Ground-state bootstrap of an anharmonic well in a magnetic field

A spinless particle of unit mass and charge moves in ℝ², with ħ = 1, in a uniform field B = 0.5 across the plane. H = ½(p − A)² + V, with A = ½B(−y, x) and
  V = 0.5x² + 0.25y⁴ + 0.25x.
Bound the ground energy E₀ on both sides.

Bounds, including those on V and trial energies, are rounded outwards (lower ones down, upper ones up). Widths and growth factors come from the printed numbers.

Expanded,
  H = 0.5p_x² + 0.5p_y² − 0.25xp_y + 0.25yp_x + 0.25y⁴ + 0.53125x² + 0.03125y² + 0.25x.
Means are averaged over the symmetry y → −y with complex conjugation. The equations of motion are
  i[H, x] = p_x + 0.25y
  i[H, y] = p_y − 0.25x
  i[H, p_x] = 0.25p_y − 1.0625x − 0.25
  i[H, p_y] = −0.25p_x − y³ − 0.0625y
and stationarity gives
  O = y: ⟨p_y⟩ − 0.25⟨x⟩ = 0
  O = p_x: (4⟨p_y⟩ − 17⟨x⟩ − 4)/16 = 0
  O = xy: ⟨xp_y⟩ + ⟨yp_x⟩ − 0.25⟨x²⟩ + 0.25⟨y²⟩ = 0
  O = xp_x: (16⟨p_x²⟩ + 4⟨xp_y⟩ + 4⟨yp_x⟩ − 17⟨x²⟩ − 4⟨x⟩)/16 = 0
  O = yp_y: (16⟨p_y²⟩ − 4⟨xp_y⟩ − 4⟨yp_x⟩ − 16⟨y⁴⟩ − ⟨y²⟩)/16 = 0
No operator lowers the ground energy, so ⟨O†[H, O]⟩ ≥ 0:
  O = x − iy: −⟨xp_y⟩ + ⟨yp_x⟩ + 0.25⟨x²⟩ + 0.25⟨y²⟩ + 1 ≥ 0
  O = p_x + ip_y: (−4⟨p_x²⟩ − 4⟨p_y²⟩ − 16⟨y³p_x⟩ + 17⟨xp_y⟩ − ⟨yp_x⟩ + 4⟨p_y⟩ + 24⟨y²⟩ + 9)/16 ≥ 0
  O = p_x − ip_y: (4⟨p_x²⟩ + 4⟨p_y²⟩ + 16⟨y³p_x⟩ − 17⟨xp_y⟩ + ⟨yp_x⟩ − 4⟨p_y⟩ + 24⟨y²⟩ + 9)/16 ≥ 0
  O = p_x − ix: (−32⟨p_x²⟩ + 8⟨xp_y⟩ − 8⟨yp_x⟩ − 34⟨x²⟩ − 8⟨x⟩ + 33)/32 ≥ 0
  O = p_y − iy: (−32⟨p_y²⟩ + 8⟨xp_y⟩ − 8⟨yp_x⟩ − 32⟨y⁴⟩ + 46⟨y²⟩ + 17)/32 ≥ 0

The lowest Landau level and V ≥ −0.032, which a sum of squares proves, give E₀ ≥ 0.218. With mixed moments, H equals 0.79 + v†Gv, where the positive pivots of G's Gaussian elimination show that it is a sum of squares:
  v = (p_y, ip_x, y², x, iy, 1), G = [0.5, −0.135, 0, −0.125, −0.41, 0; −0.135, 0.5, 0, 0.514, 0.125, 0.12; 0, 0, 0.25, 0, 0, −0.154; −0.125, 0.514, 0, 0.53125, 0.117, 0.125; −0.41, 0.125, 0, 0.117, 0.33925, 0.0037; 0, 0.12, −0.154, 0.125, 0.0037, 0.134], pivots ≈ 0.50, 0.46, 0.25, 0.0024, 0.0026, 0.0079
So E₀ ≥ 0.79.

By themselves, squares O†O with O above weight 2 add nothing, since their leading terms can't cancel. They count in the rows that impose both ⟨O†O⟩ ≥ 0 and ⟨O†[H, O]⟩ ≥ 0. The weights are 1 for y and 2 for x and each momentum. The table has the least and greatest ⟨H⟩ that the constraints allow, for all O up to a weight, from exactly checked semidefinite duals. The width between them is relative to E₀ − min V ≈ 0.950.

constraints | free moments | lower | upper | width | seconds
squares only | 11 | 0.800 | none | — | 0.01
both, weight 2 | 5 | 0.800 | 1.112 | 0.33 | 0.03
both, weight 3 | 11 | 0.9176 | 0.9287 | 0.012 | 0.05
both, weight 4 | 19 | 0.9189471 | 0.9189527 | 5.9×10⁻⁶ | 0.1
both, weight 5 | 34 | 0.918949447 | 0.918949476 | 3.1×10⁻⁸ | 0.4

A trial state with 46 oscillator states a mode gives E₀ ≤ 0.918949470. With constraints left out at weight 3, each bound's distance from the opposite end of the best interval, [0.918949447, 0.918949470], grows by the factor in brackets:

restriction | lower | upper
momenta appear in no product | 0.9157 (×2.4) | 1.112 (×20)
no O above weight 2 mixes variables | 0.9168 (×1.6) | 1.112 (×20)
⟨O†[H, O]⟩ ≥ 0 only to weight 2, stationarity kept | 0.800 (×88) | 1.112 (×20)
⟨O†O⟩ only to weight 2 | 0.9132 (×4.3) | 1.112 (×20)

With ⟨H⟩ at most the trial state's energy, the constraints bound other means, beside uncertified values.

mean of | certified at weight 3 | an optimum with squares only
L = xp_y − yp_x | [0.01652, 0.01748] | 0.020
x² + y² | [0.9953, 1.0016] | 1.16
x | [−0.25001, −0.24999] | −0.25
x² − y² | [0.0957, 0.1023] | −0.070

The trial states (x + iy)ᵐ exp(−(x² + y²)/4v) have energies
  m = 0: 0.25/v + 0.5625v + 0.75v² ≤ 0.961 at v = 0.45
  m = 1: 0.5/v − 0.25 + 1.125v + 2.25v² ≤ 1.809 at v = 0.41
At B = 0, weight 3 and a trial state put the ground energy in [0.8883, 0.8896], so the diamagnetic shift is in [0.02934, 0.03065]. In other fields, at weight 3:

B | E₀ | ⟨xp_y − yp_x⟩
0.25 | [0.895, 0.906] | [0.0082, 0.0095]
0.75 | [0.953, 0.966] | [0.0243, 0.0314]
1 | [1.001, 1.016] | [0.032, 0.045]